Order of two Bloch levels at A in a hexagonal lattice with space group P6̄

A particle in the infinite continuum has H = −∇² + V, with

V = −0.5 C₁ + 0.4 C₂ − 0.1 C₃
C₁ = cos z
C₂ = [sin x − sin y − sin(x − y)] cos z
C₃ = [sin(2x − y) − sin(x − 2y) − sin(x + y)] cos z

The coordinates are the phases bᵢ·r of the cell's reciprocal basis, so ∇² = ∂x² + ∂x∂y + ∂y² + 0.5∂z², with energies in units of ħ²b₁²/2m. Reciprocal vectors G = (h, j, l) have integer entries, and |G|² = h² + hj + j² + 0.5l².

At Bloch vector k = (0, 0, 1/2), sector A is odd under (x, y, z) → (−x + y, −x, −z). Sector B is even under (−x + y, −x, −z). Bound their lowest levels, E_A and E_B, and Δ = E_B − E_A.

Bounds are rounded outwards (lower ones down, upper ones up). Percentages, and bounds on Δ for this V, come from the printed numbers.

Term by term V ≥ −(0.5×1 + 0.4×3 + 0.1×3) = −2, and subdividing the cell proves V ≥ v = −1.54.

Sector A has symmetrized waves of kinetic energy 0.125, 1.125, 1.125, …, of which nine are needed.

function | kinetic energy t | mean square
f₁ = sin(z/2) | 0.125 | 1/2
f₂ = [sin x − sin y − sin(x − y)] sin(z/2) | 1.125 | 3/4
f₃ = sin(3z/2) | 1.125 | 1/2
f₄ = [sin x − sin y − sin(x − y)] sin(3z/2) | 2.125 | 3/4
f₅ = [sin(2x − y) − sin(x − 2y) − sin(x + y)] sin(z/2) | 3.125 | 3/4
f₆ = sin(5z/2) | 3.125 | 1/2
f₇ = [sin(2x − y) − sin(x − 2y) − sin(x + y)] sin(3z/2) | 4.125 | 3/4
f₈ = [sin x − sin y − sin(x − y)] sin(5z/2) | 4.125 | 3/4
f₉ = [sin(2x − y) − sin(x − 2y) − sin(x + y)] sin(5z/2) | 6.125 | 3/4

C₁f₁ = −(1/2) f₁ + (1/2) f₃
C₂f₁ = −(1/2) f₂ + (1/2) f₄
C₃f₁ = −(1/2) f₅ + (1/2) f₇
Vf₁ = 0.25 f₁ − 0.2 f₂ − 0.25 f₃ + 0.2 f₄ + 0.05 f₅ − 0.05 f₇
C₁f₃ = (1/2) f₁ + (1/2) f₆
C₂f₃ = (1/2) f₂ + (1/2) f₈
C₃f₃ = (1/2) f₅ + (1/2) f₉
Vf₃ = −0.25 f₁ + 0.2 f₂ − 0.05 f₅ − 0.25 f₆ + 0.2 f₈ − 0.05 f₉

So f₁ has energy θ = 0.125 + 0.25 = 0.375, and squared couplings (after normalization) w₂ = 0.2²×(3/2) = 0.06, w₃ = 0.25² = 0.0625, w₄ = 0.2²×(3/2) = 0.06, w₅ = 0.05²×(3/2) = 0.00375 and w₇ = 0.05²×(3/2) = 0.00375. Orthogonal to f₁ and f₃, H ≥ t + v ≥ 1.125 − 1.54 = −0.415. So E = −0.508 is a lower bound if the Schur complement of H − E on f₁ and f₃ is nonnegative. Each other function lowers that by at most the product of its couplings over t + v − E, which leaves 1/2 × [[a, b], [b, c]], with
a = 0.883 − 0.06/0.093 − 0.06/1.093 − 0.00375/2.093 − 0.00375/3.093 ≥ 0.1799
c = 1.633 − 0.06/0.093 − 0.06625/2.093 − 0.06/3.093 − 0.00375/5.093 ≥ 0.936
|b| = |−0.25 + 0.06/0.093 + 0.00375/2.093| ≤ 0.397
As a > 0 and ac ≥ b², E_A ≥ −0.508. From above, f₁ + u f₃ has energy (0.375 − 0.5 u + 1.125 u²)/(1 + u²), and u = 0.3 gives E_A ≤ 0.300.

Sector B starts at t = 0.125, 1.125, 1.125, …, of which nine are needed.

function | t | mean square
g₁ = cos(z/2) | 0.125 | 1/2
g₂ = [sin x − sin y − sin(x − y)] cos(z/2) | 1.125 | 3/4
g₃ = cos(3z/2) | 1.125 | 1/2
g₄ = [sin x − sin y − sin(x − y)] cos(3z/2) | 2.125 | 3/4
g₅ = [sin(2x − y) − sin(x − 2y) − sin(x + y)] cos(z/2) | 3.125 | 3/4
g₆ = cos(5z/2) | 3.125 | 1/2
g₇ = [sin(2x − y) − sin(x − 2y) − sin(x + y)] cos(3z/2) | 4.125 | 3/4
g₈ = [sin x − sin y − sin(x − y)] cos(5z/2) | 4.125 | 3/4
g₉ = [sin(2x − y) − sin(x − 2y) − sin(x + y)] cos(5z/2) | 6.125 | 3/4

C₁g₁ = (1/2) g₁ + (1/2) g₃
C₂g₁ = (1/2) g₂ + (1/2) g₄
C₃g₁ = (1/2) g₅ + (1/2) g₇
Vg₁ = −0.25 g₁ + 0.2 g₂ − 0.25 g₃ + 0.2 g₄ − 0.05 g₅ − 0.05 g₇
C₁g₃ = (1/2) g₁ + (1/2) g₆
C₂g₃ = (1/2) g₂ + (1/2) g₈
C₃g₃ = (1/2) g₅ + (1/2) g₉
Vg₃ = −0.25 g₁ + 0.2 g₂ − 0.05 g₅ − 0.25 g₆ + 0.2 g₈ − 0.05 g₉

Here θ = 0.125 − 0.25 = −0.125, and w₂ = 0.2²×(3/2) = 0.06, w₃ = 0.25² = 0.0625, w₄ = 0.2²×(3/2) = 0.06, w₅ = 0.05²×(3/2) = 0.00375 and w₇ = 0.05²×(3/2) = 0.00375. Keeping g₁ and g₃, with E = −0.637 below 1.125 − 1.54:
a = 0.512 − 0.06/0.222 − 0.06/1.222 − 0.00375/2.222 − 0.00375/3.222 ≥ 0.1897
c = 1.762 − 0.06/0.222 − 0.06625/2.222 − 0.06/3.222 − 0.00375/5.222 ≥ 1.4425
|b| = |−0.25 − 0.06/0.222 − 0.00375/2.222| ≤ 0.522
As a > 0 and ac ≥ b², E_B ≥ −0.637. From above, g₁ + u g₃ has energy (−0.125 − 0.5 u + 1.125 u²)/(1 + u²), and u = 0.19 gives E_B ≤ −0.173.

So far −0.937 ≤ Δ ≤ 0.335, which leaves the order open. Now let P project on a sector's n functions of least kinetic energy, listed above or not. Ritz's upper bound ignores the rest. Schur's lower bound keeps the couplings to them, but lowers V to −1.54 among them. Aronszajn's lowers W = V + 1.54 ≥ 0 to WP(PWP)⁻¹PW, and also bounds the second level, which Temple's inequality needs.

sector | n | Ritz (upper) | Schur | Aronszajn | Temple | (upper − best lower)/splitting | time
A | 1 | 0.38 | −0.56 | −0.50 | no bound | 161% | 4 ms
A | 4 | 0.28 | 0.15 | 0.16 | 0.04 | 22% | 4 ms
A | 9 | 0.2453 | 0.2395 | 0.2398 | 0.2236 | 1.0% | 4 ms
A | 20 | 0.24192 | 0.24178 | 0.24179 | 0.24079 | 0.024% | 6 ms
A | 45 | 0.24181615 | 0.24181523 | 0.24181525 | 0.24180137 | 0.00017% | 11 ms
B | 1 | −0.12 | −0.67 | −0.60 | no bound | 88% | 3 ms
B | 4 | −0.250 | −0.374 | −0.349 | −0.444 | 18% | 4 ms
B | 9 | −0.2981 | −0.3058 | −0.3052 | −0.3246 | 1.3% | 5 ms
B | 20 | −0.30331 | −0.30356 | −0.30355 | −0.30498 | 0.044% | 8 ms
B | 45 | −0.3035124 | −0.3035140 | −0.3035139 | −0.3035315 | 0.00028% | 13 ms

Hence −0.54533005 ≤ Δ ≤ −0.54532765, and B is lower. Among all the levels at this k (uncertified), E_A is band 2 and E_B is band 1.

First-order perturbation theory gives Δ = −0.5. Second order gives 0.375 − 0.1225/1 − 0.06/2 − 0.00375/3 − 0.00375/4 ≈ 0.2203 for A, which is provably too low, by about 3.9% of |Δ|. For B it gives −0.125 − 0.1225/1 − 0.06/2 − 0.00375/3 − 0.00375/4 ≈ −0.2797, which is provably too high, by about 4.4% of |Δ|.

With λV in place of V, second order predicts Δ ≈ −0.5 λ.

λ | predicted | certified Δ
−1 | 0.500 | [0.545, 0.546]
0.25 | −0.125 | [−0.126, −0.125]
0.5 | −0.250 | [−0.257, −0.256]
1 | −0.500 | [−0.546, −0.545]
2 | −1.00 | [−1.20, −1.19]
4 | −2.00 | [−2.09, −2.08]